Barta bounds for the 6hφ level of AlN¹⁹⁺ at R = 1

An electron in ℝ³ has H = −½Δ − 13/r_A − 7/r_B in atomic units, with A and B fixed 1 apart. With ξ = r_A+r_B and η = r_B−r_A, 6hφ is ρ³e^(3iφ)f(ξ)g(η), in cylindrical ρ and φ, where f has no node and g has 2 nodes. We enclose its energy E without any integral.

Bounds are rounded outwards (lower ones down, upper ones up). Gaps come from the printed bounds.

For E = −2p², 2r_Ar_B(H−E) acts on fg as the sum of
X = −(ξ²−1)∂² − 8ξ∂ + p²(ξ²−1) − 20ξ and Y = −(1−η²)∂² + 8η∂ + p²(1−η²) − 6η.
X's lowest eigenvalue α and Y's third β grow with p and cancel at 6hφ, so α + β ≥ 0 at some p proves E ≥ −2p². Barta's inequality, applied between the nodes, keeps them within the ranges of Xf/f and Yg/g for trial functions with the right numbers of nodes. These ratios have poles unless Xf and Yg vanish at the nodes.

From below, take p = 1.675, t = (ξ−1)/(ξ+1) in [0,1), and f = (ξ+1)^(1.98) e^(−1.675ξ)h(t). Then Xf/f has the term (3.35×5.98 − 20)ξ ≥ 0.033, and the rest is −14.553 − 9.8604t − [t(1−t)²h″ + (4 − 4.74t − 5.96t²)h′]/h. Put h = exp(∫v dt) with v = 0.86. That makes the rest
−17.993 − 6.5236t + 6.6048t² − 0.7396t³,
whose turning and end values are −17.9930 at t = 0, −19.7063 at 0.54 and −18.6514 at 1. Adding the ξ term's 0.033, α ≥ −19.674.
Put g = (η+0.24)(η−0.43)exp(∫v dη) with v = ℓ + (η+0.24)(η−0.43)(−0.01), where ℓ ≈ 0.5254 + 0.2146η has the least degree that makes Yg vanish at −0.24 and 0.43. Then Yg/g = 2.8056 − 6η − 2.8056η² − (1−η²)(0.4936 + 0.2079η + 0.0363η² − 0.0043η³ + 0.0001η⁴) + 8η(0.5264 + 0.2165η − 0.01η²) − (−17.4416 − 2.2230η − 0.8621η² + 0.04η³), the last bracket coming from differentiating the factor (η+0.24)(η−0.43). That is
19.7536 + 0.2262η + 0.2456η² + 0.0922η³ + 0.0362η⁴ − 0.0043η⁵ + 0.0001η⁶,
whose turning and end values are 19.7214 at η = −1, 19.6914 at −0.59 and 20.3497 at 1. So β ≥ 19.691, α + β ≥ 0.017, and E ≥ −2(1.675)² ≥ −5.612. Here and below, coefficients are shown rounded, but each step and value uses the exact ones.

From above, take p = 1.6, and f = (ξ+1)^(2.25) e^(−1.6ξ)h(t). Then Xf/f has the term (3.2×6.25 − 20)ξ = 0, and the rest is −16.2 − 11.813t − [t(1−t)²h″ + (4 − 3.9t − 6.5t²)h′]/h. Put h = exp(∫v dt) with v = 1.1. That makes the rest
−20.6 − 8.733t + 9.57t² − 1.21t³,
whose turning and end values are −20.600 at t = 0, −22.725 at 0.50 and −20.973 at 1. So α ≤ −20.60.
Put g = (η+0.24)(η−0.42)exp(∫v dη) with v ≈ 0.507 + 0.043η, which makes Yg vanish at −0.24 and 0.42. Then Yg/g = 2.56 − 6η − 2.56η² − (1−η²)(0.299 + 0.043η + 0.002η²) + 8η(0.507 + 0.043η) − (−18.032 − 2.042η − 0.171η²)
= 20.292 + 0.053η − 1.750η² + 0.043η³ + 0.002η⁴,
whose turning and end values are 18.448 at η = −1, 20.292 at 0.02 and 18.640 at 1. So β ≤ 20.30, α + β ≤ −0.3, and E ≤ −2(1.6)² ≤ −5.12.

At p = 1.675, α's floor −19.674 becomes −24.39 without the coefficient 0.86. At p = 1.675, β's floor 19.691 becomes 16.93 with the node −0.24 at −0.29, 11.54 with the node −0.24 at −0.19, 11.15 with the node 0.43 at 0.38, 16.18 with the node 0.43 at 0.48 and 19.63 without the coefficient −0.01. Without (ξ+1)^(1.98), Xf/f would fall like −6.6ξ and give no bound.

Tuning p, the nodes and the polynomials in the two exponents, of the listed degrees in t and η, gives these bounds on E. It starts from a fit to the finite-difference results below. The slack is how far the floors lie under α and β at the true p.
degrees | lower | upper | gap/(−E) | slack under α, β | time
0, 2 | −6.30 | −4.31 | 36% | 5, 0.05 | 60 ms
0, 3 | −6.29 | −4.32 | 35% | 5, 0.001 | 60 ms
1, 4 | −5.58 | −5.29 | 5.2% | 0.06, 0.0003 | 80 ms
1, 5 | −5.58 | −5.29 | 5.2% | 0.06, 2×10⁻⁶ | 90 ms
2, 6 | −5.5633 | −5.5566 | 0.12% | 0.01, 1×10⁻⁶ | 90 ms
3, 8 | −5.5611 | −5.5599 | 0.022% | 0.0005, <10⁻⁶ | 0.1 s
4, 10 | −5.561002 | −5.560945 | 0.0010% | 0.0001, <10⁻⁶ | 0.2 s

Finite differences, uncertified, give E ≈ −5.56098 and α = −β ≈ −19.83, with g vanishing at η ≈ −0.244 and 0.425.